The best order of 9 unequal line charges in a linear harmonic trap

9 classical particles move on the x axis: 3 of kind A (charge q = 1, trap energy 0.5x²), 4 of kind B (charge q = 4, trap energy 0.5x²) and 2 of kind C (charge q = 6, trap energy 0.5x²). A pair at distance r adds −qq′ ln r. Find the order in the ground state, and enclose its energy E₀.

Bounds, including the cost of other orders, are rounded outwards (lower ones down, upper ones up), and the closest rival's energy down and its slack up. Percentages come from the printed bounds.

Clusters first. Write each trap energy as kx²/2. The k total 9, so Lagrange's identity bounds the trap energy below by Σ_pairs kk′r²/18, and each pair can be minimized alone.
pair | number | energy | best r | minimum
AA | 3 | (1/18)r² − ln r | 3 | −0.5986
AB | 12 | (1/18)r² − 4 ln r | 6 | −5.1670
AC | 6 | (1/18)r² − 6 ln r | 7.348 | −8.9670
BB | 6 | (1/18)r² − 16 ln r | 12 | −31.7585
BC | 8 | (1/18)r² − 24 ln r | 14.697 | −52.5033
CC | 1 | (1/18)r² − 36 ln r | 18 | −86.0534
So E₀ ≥ −814.24. The sum of a triple's three such pair energies has the minimum (certified as below) AAA −1.449 (×1), AAB −10.586 (×12), AAC −18.186 (×6), BAB −42.093 (×18), BAC −66.571 (×24), CAC −103.593 (×3), BBB −89.730 (×4), BBC −131.220 (×12), CBC −186.077 (×4). Each pair lies in 7 triples, and dividing the total by 7 gives E₀ ≥ −797.38. The 126 clusters of 4, divided by 21, give −774.42. The 126 clusters of 5, divided by 35, give −756.57.

In a fixed order each pair energy is convex in x′ − x, so it lies above its tangent at trial positions, a constant force qq′/r. The particles then decouple. With G the net force on one from the others, minimizing kx²/2 − Gx gives E ≥ E_trial − Σ (kx − G)²/(2k) for that whole order. Take CBBAAABBC at −12.4, −6.5, −3, −0.8, 0, 0.8, 3, 6.5, 12.4. For each later particle, a row gives the distance, the pair energy and the force on that particle.
C₁ | 5.9, −42.5989, 4.068 | 9.4, −53.777, 2.553 | 11.6, −14.706, 0.517 | 12.4, −15.1062, 0.484 | 13.2, −15.4813, 0.455 | 15.4, −65.6248, 1.558 | 18.9, −70.5399, 1.27 | 24.8, −115.5904, 1.452
B₂ | 3.5, −20.0442, 4.571 | 5.7, −6.9619, 0.702 | 6.5, −7.4872, 0.615 | 7.3, −7.9515, 0.548 | 9.5, −36.0207, 1.684 | 13, −41.0392, 1.231 | 18.9, −70.5399, 1.27
B₃ | 2.2, −3.1538, 1.818 | 3, −4.3944, 1.333 | 3.8, −5.34, 1.053 | 6, −28.6682, 2.667 | 9.5, −36.0207, 1.684 | 15.4, −65.6248, 1.558
A₄ | 0.8, 0.2231, 1.25 | 1.6, −0.47, 0.625 | 3.8, −5.34, 1.053 | 7.3, −7.9515, 0.548 | 13.2, −15.4813, 0.455
A₅ | 0.8, 0.2231, 1.25 | 3, −4.3944, 1.333 | 6.5, −7.4872, 0.615 | 12.4, −15.1062, 0.484
A₆ | 2.2, −3.1538, 1.818 | 5.7, −6.9619, 0.702 | 11.6, −14.706, 0.517
B₇ | 3.5, −20.0442, 4.571 | 9.4, −53.777, 2.553
B₈ | 5.9, −42.5989, 4.068
particle | G | kx | slack
C₁ | −12.357 | −12.4 | 0.00092
B₂ | −6.553 | −6.5 | 0.0014
B₃ | −2.989 | −3 | 6.1×10⁻⁵
A₄ | −0.894 | −0.8 | 0.0044
A₅ | 0 | 0 | 0
A₆ | 0.894 | 0.8 | 0.0044
B₇ | 2.989 | 3 | 6.1×10⁻⁵
B₈ | 6.553 | 6.5 | 0.0014
C₉ | 12.357 | 12.4 | 0.00092
The rows' pair energies sum to −393.4245 − 190.0446 − 143.2019 − 29.0197 − 26.7647 − 24.8217 − 73.8212 − 42.5989, and the trap adds 205.6500. The minimum for CBBAAABBC is therefore in [−718.061, −718.047].

trial for CBBAAABBC | lower | upper | gap/(Σ_pairs qq′)
equal spacing 3.1 from −12.4, matched to the equilibrium | −836 | −656 | 44%
equilibrium rounded to 0.1 | −718.061 | −718.047 | 0.0034%
equilibrium rounded to 0.01 | −718.05056 | −718.05016 | 9.7×10⁻⁵%
equilibrium rounded to 0.001 | −718.0502842 | −718.0502791 | 1.2×10⁻⁶%
Here Σ_pairs qq′ = 411. Measured from the final upper bound, the cluster bounds leave 23%, 19%, 14% and 9.4%.

The closest rival, CBABAABBC, taken at −12.2, −6.2, −3.1, −1.7, 0.1, 0.9, 3.1, 6.6, 12.5, has the unbalanced forces 0.006, −0.098, 0.188, −0.313, −0.125, 0.123, 0.194, 0.087, −0.062, so it can't go below its energy less its slack, −713.625 − 0.112 = −713.737. Certifying all 636 orders (up to reflection) at their equilibria, in interval arithmetic, took 1.8 s. The table has the lowest 14 and the highest two.
rank | order | spacings | E, at least
1 | CBBAAABBC | 5.87, 3.51, 2.18, 0.82, 0.82, 2.18, 3.51, 5.87 | −718.0502803
2 | CBABAABBC | 5.97, 3.16, 1.34, 1.81, 0.85, 2.22, 3.49, 5.85 | −713.65
3 | CBAABABBC | 6.03, 3.20, 0.82, 1.38, 1.67, 2.27, 3.46, 5.83 | −711.46
4 | CBAAABBBC | 6.07, 3.21, 0.82, 0.77, 1.53, 3.05, 3.42, 5.79 | −711.06
5 | CBABABABC | 5.95, 3.16, 1.31, 1.88, 1.88, 1.31, 3.16, 5.95 | −708.95
6 | CBAABBABC | 6.01, 3.21, 0.81, 1.36, 2.82, 1.28, 3.16, 5.93 | −706.43
7 | CABBAABBC | 6.32, 0.99, 2.91, 1.82, 0.85, 2.24, 3.48, 5.84 | −702.55
8 | CABABABBC | 6.38, 1.02, 2.34, 1.47, 1.66, 2.29, 3.45, 5.82 | −700.60
9 | CABAABBBC | 6.41, 1.04, 2.34, 0.82, 1.58, 3.05, 3.41, 5.78 | −700.45
10 | BCBAAABBC | 4.11, 4.58, 2.20, 0.82, 0.82, 2.20, 3.51, 5.87 | −700.13
11 | BBBAAABCC | 3.93, 3.45, 2.33, 0.82, 0.82, 2.06, 4.58, 6.08 | −697.66
12 | CABBABABC | 6.32, 0.97, 2.89, 1.89, 1.90, 1.29, 3.17, 5.95 | −697.65
13 | BCABAABBC | 4.18, 4.25, 1.36, 1.81, 0.85, 2.24, 3.49, 5.85 | −695.77
14 | BCBAABABC | 4.09, 4.56, 2.23, 0.85, 1.83, 1.33, 3.17, 5.98 | −695.60
635 | AABCCBBBA | 0.55, 0.67, 2.72, 4.12, 3.47, 2.88, 2.64, 0.65 | −550.45
636 | AABBCCBBA | 0.56, 0.68, 2.38, 3.25, 4.22, 3.31, 2.61, 0.64 | −548.41
The first equilibrium's energy is at most −718.0502802. So −718.0502803 ≤ E₀ ≤ −718.0502802, and the ground state is CBBAAABBC. Any inequivalent order costs at least 4.4 more, about 1.1% of Σ_pairs qq′.